Exactly solvable pieces for the spin-3/2 Heisenberg model on the line graph of the simple cubic lattice, J = (1, 1/2)

Spins 3/2 sit on the infinite line graph of the simple cubic lattice (a site on each of its bonds, with two sites joined if those bonds meet). Its 3D cell has three sites (A1 to A3), and A2(0,1,0) is A2 shifted by (0,1,0) cells. Each cell's 15 bonds form two symmetry classes:
class 1, J₁ = 1: A1–A2, A1–A2(0,1,0), A1–A2(0,0,1), A1–A2(0,1,1), A1–A3, A1–A3(1,0,0), A1–A3(0,1,0), A1–A3(1,1,0), A2–A3, A2–A3(1,0,0), A2–A3(0,0,−1), A2–A3(1,0,−1) (making a connected net)
class 2, J₂ = 1/2: A1–A1(0,1,0), A2–A2(0,0,1), A3–A3(1,0,0) (making chains)
H = Σ J Sᵢ·Sⱼ counts each bond once, with ħ = 1. Bound the ground-state energy per site, e.

Decimal bounds are rounded outwards (lower ones down, upper ones up). Gaps and percentages come from the printed numbers.

Let cₖ be the mean of ⟨S·S⟩ over class k. The classes have 4 and 1 bonds per site, so e = 4c₁ + (1/2)c₂. An operator inequality on a small piece, averaged over its symmetry copies, constrains c₁ and c₂ in any state. Minimizing e under such constraints gives a lower bound. A piece's sites are numbered as listed, and a sum of spins shares its letter with its quantum number.

Single bonds allow −15/4 ≤ c₁, c₂ ≤ 9/4, so e ≥ −135/8, with the optimum c = (−15/4, −15/4).

Stars.
(a) On the eight-arm star {A1, A2, A3, A2(0,1,0), A2(0,0,1), A3(1,0,0), A3(0,1,0), A2(0,1,1), A3(1,1,0)}, K = S₂+…+S₉ and T = S₁+K give S₁·K = (1/2)T(T+1) − (1/2)K(K+1) − 15/8, with minimum −39/2 at (K, T) = (12, 21/2) (next −18 at (11, 19/2), then −33/2 at (10, 17/2)). Its eight bonds of class 1 give 8c₁ ≥ −39/2, which the last optimum's −30 violates.
(b) On the ten-arm star {A1, A2, A3, A1(0,1,0), A1(0,−1,0), A2(0,1,0), A2(0,0,1), A3(1,0,0), A3(0,1,0), A2(0,1,1), A3(1,1,0)}, K = S₂+…+S₁₁ and T = S₁+K give S₁·K = (1/2)T(T+1) − (1/2)K(K+1) − 15/8, with minimum −24 at (K, T) = (15, 27/2) (next −45/2 at (14, 25/2), then −21 at (13, 23/2)). Its bonds 1–2, 1–3, 1–6, 1–7, 1–8, 1–9, 1–10, 1–11 (class 1) and 1–4, 1–5 (class 2) give 8c₁ + 2c₂ ≥ −24, which the last optimum's −75/2 violates.
By (a) and (b), e = (1/4)(8c₁) + (1/4)(8c₁ + 2c₂) ≥ −39/8 − 6 = −87/8, now at c = (−39/16, −9/4).

Simplices.
(c) On the 6-site simplex {A1, A2, A3, A1(0,−1,0), A2(0,0,1), A3(1,0,0)}, T = S₁+…+S₆ gives (the sum of all pairs' products among S₁, S₂, S₃, S₄, S₅, S₆) = (1/2)T(T+1) − 45/4, with minimum −45/4 at T = 0 (next −41/4 at 1, then −33/4 at 2). Its twelve class-1 and three class-2 bonds give 12c₁ + 3c₂ ≥ −45/4, which the last optimum's −36 violates.
By c₂ ≤ 9/4 and (c), e = (1/2)(−c₂) + (1/3)(12c₁ + 3c₂) ≥ −9/8 − 15/4 = −39/8, now at c = (−3/2, 9/4).

Complete multipartite pieces gain nothing, as c = (−3/2, 9/4) still satisfies all 9 inequalities kept for these pieces, which aren't listed here.

Pieces with weighted inner bonds.
(d) On the 9-site piece {A1, A2, A2(0,0,1), A3, A3(1,0,0), A2(0,1,0), A2(0,1,1), A3(0,1,0), A3(1,1,0)}, K = S₂+S₃, L = S₄+S₅, M = K+L, N = S₆+S₇, P = S₈+S₉, Q = N+P, R = M+Q and T = S₁+R give 8S₁·R + 3N·P + 3K·L = 4T(T+1) − 4R(R+1) + (3/2)Q(Q+1) − (3/2)P(P+1) − (3/2)N(N+1) + (3/2)M(M+1) − (3/2)L(L+1) − (3/2)K(K+1) − 15, with minimum −120 at (K, L, M, N, P, Q, R, T) = (3, 3, 3, 3, 3, 3, 6, 9/2), (3, 3, 3, 3, 3, 4, 7, 11/2) and (3, 3, 4, 3, 3, 4, 8, 13/2) (next −117), up to swapping like groups of sites. Its 16 bonds of class 1, counted with their weights, give 88c₁ ≥ −120, which the last optimum's −132 violates.
(e) On the 9-site piece {A1, A2, A3, A2(0,0,1), A3(1,0,0), A2(0,1,0), A3(0,1,0), A2(0,1,1), A3(1,1,0)}, K = S₂+S₃+S₄+S₅, L = S₆+S₇+S₈+S₉, M = K+L and T = S₁+M give 8S₁·M + 3(S₆·S₇ + S₆·S₈ + S₆·S₉ + S₇·S₈ + S₇·S₉ + S₈·S₉) + 3(S₂·S₃ + S₂·S₄ + S₂·S₅ + S₃·S₄ + S₃·S₅ + S₄·S₅) = 4T(T+1) − 4M(M+1) + (3/2)L(L+1) + (3/2)K(K+1) − 60, with minimum −93 at (K, L, M, T) = (3, 3, 6, 9/2), (3, 4, 7, 11/2) and (4, 4, 8, 13/2) (next −90), up to swapping like groups of sites. Its 16 class-1 and four class-2 bonds, counted with their weights, give 88c₁ + 12c₂ ≥ −93, which the last optimum's −105 violates.
By (d) and (e), e = (1/264)(88c₁) + (1/24)(88c₁ + 12c₂) ≥ −5/11 − 31/8 = −381/88, now at c = (−15/11, 9/4).

Trial states give upper bounds.
Point the spins in a plane, with A1 at 0°, A2 at 120°, A3 at 240° in every cell. Then c₁ = (9/4)cos 120° and c₂ = (9/4)cos 0°, so e ≤ −27/8 = −3.375.
Put A3 down and A1 and A2 up, reversing with each step along the third axis. Then 8 of 12 and 1 of 3 bonds are antiparallel, so c = (−3/4, 3/4) and e ≤ −21/8 = −2.625.
On each antiparallel bond of class 1, with i up and j down, now apply exp(−2iθ SˣᵢSʸⱼ), and write s = sin θ, u = cos θ. These gates commute, and a partner of spin S shortens a site's mean spin by u^(2S). Summing 2S over a site's partners gives m = 18 (A1, A3) and 12 (A2). With g = uᵐ⁻¹, a gated bond's ⟨S·S⟩ is multiplied by gᵢgⱼ + s(gᵢ + gⱼ), and any other's by u^(2S) for each partner that its ends don't share:
  c₁ = (3/4)u¹⁸ − (3/4)u²⁸ − (3/4)u³⁴ − (3/4)su¹¹ − (9/4)su¹⁷
  c₂ = (3/2)u¹⁸ − (3/4)u²⁴
At s = 0.09, c ≈ (−0.8789, 0.7139) and e ≤ −3.1586.
Or isolate the 6-site simplex {A1, A1(0,1,0), A2(0,1,0), A2(0,1,1), A3(0,1,0), A3(1,1,0)}, repeated by (1,1,0), (1,0,1) and (0,1,1). Rotation-averaged ground states make all other bonds vanish. On {A1, A1(0,1,0), A2(0,1,0), A2(0,1,1), A3(0,1,0), A3(1,1,0)}, K = S₁+S₂, L = S₃+S₄, M = S₅+S₆ and T = K+L+M give K·L + K·M + L·M + (1/2)S₅·S₆ + (1/2)S₃·S₄ + (1/2)S₁·S₂ = (1/2)T(T+1) − (1/4)M(M+1) − (1/4)L(L+1) − (1/4)K(K+1) − 45/8, with minimum −117/8 at (K, L, M, T) = (3, 3, 3, 0). So e ≤ (−117/8)/6 = −39/16 = −2.4375.

Each row keeps the pieces above it, except in the last column. Gaps run from the exact fractions above to the −27/8 of the coplanar state, relative to its magnitude.
pieces added | inequalities kept for these pieces (the strongest for each left side) | e ≥ | gap | e ≥ from these and single bonds
single bonds | 4 | −16.8750 | 400% | −16.8750
stars | 7 | −10.8750 | 222% | −10.8750
simplices | 4 | −4.8750 | 44% | −4.8750
complete multipartite pieces | 9 | −4.8750 | 44% | −5.4927
pieces with weighted inner bonds | 346 | −4.3296 | 28% | −4.3296
The last column also rests on:
  7c₁ + 2c₂ ≥ −45/4, from equal weights on the triangular bipyramid {A3, A1(0,−1,0), A2(0,0,1), A1, A2}
  12c₁ + c₂ ≥ −63/4, from equal weights on the complete multipartite graph of 1 + 1 + 2 + 2 sites {A2, A2(0,0,1), A1, A1(0,−1,0), A3, A3(1,0,0)}
  for complete multipartite pieces, e = (2/17)(7c₁ + 2c₂) + (9/34)(12c₁ + c₂) ≥ −45/34 − 567/136 = −747/136
Of the inequalities kept in all rows together, 359 aren't printed above, as no bound in the table needs them.

So −4.3296 ≤ e ≤ −3.3750. The coplanar state, with c = (−9/8, 9/4), leaves slack 21 in (d) and 21 in (e). Multiplied by 1/264 and 1/24, that is 8% and 92% of the gap of 21/22. With e ≤ −27/8, single bonds and the lettered inequalities force −1.364 ≤ c₁ ≤ −0.750; c₂ ≥ −0.750.

Varying J₂ alone also uses:
  16c₁ + 13c₂ ≥ −165/4, from weights 5 (1–2, 1–3, 1–4, 1–5) and 3 (3–4, 3–5, 4–5) on the 5-site piece {A1, A1(0,1,0), A2, A1(0,−1,0), A2(0,0,1)}
  24c₁ + 4c₂ ≥ −24, from weights 2 (1–2, 1–3, 1–4, 1–5, 1–6, 1–7, 1–8, 1–9) and 1 (2–3, 2–4, 2–5, 3–4, 3–5, 4–5, 6–7, 6–8, 6–9, 7–8, 7–9, 8–9) on the 9-site piece {A1, A2, A3, A2(0,0,1), A3(1,0,0), A2(0,1,0), A3(0,1,0), A2(0,1,1), A3(1,1,0)}
The bound is then a broken line:
J₂ | optimal c | e ≥
0 to 6/11 | (−15/11, 9/4) | −60/11 + (9/4)J₂
6/11 to 2/3 | (−21/16, 15/8) | −21/4 + (15/8)J₂
2/3 to 1 | (−9/8, 3/4) | −9/2 + (3/4)J₂
1 to 2 | (−5/24, −35/12) | −5/6 − (35/12)J₂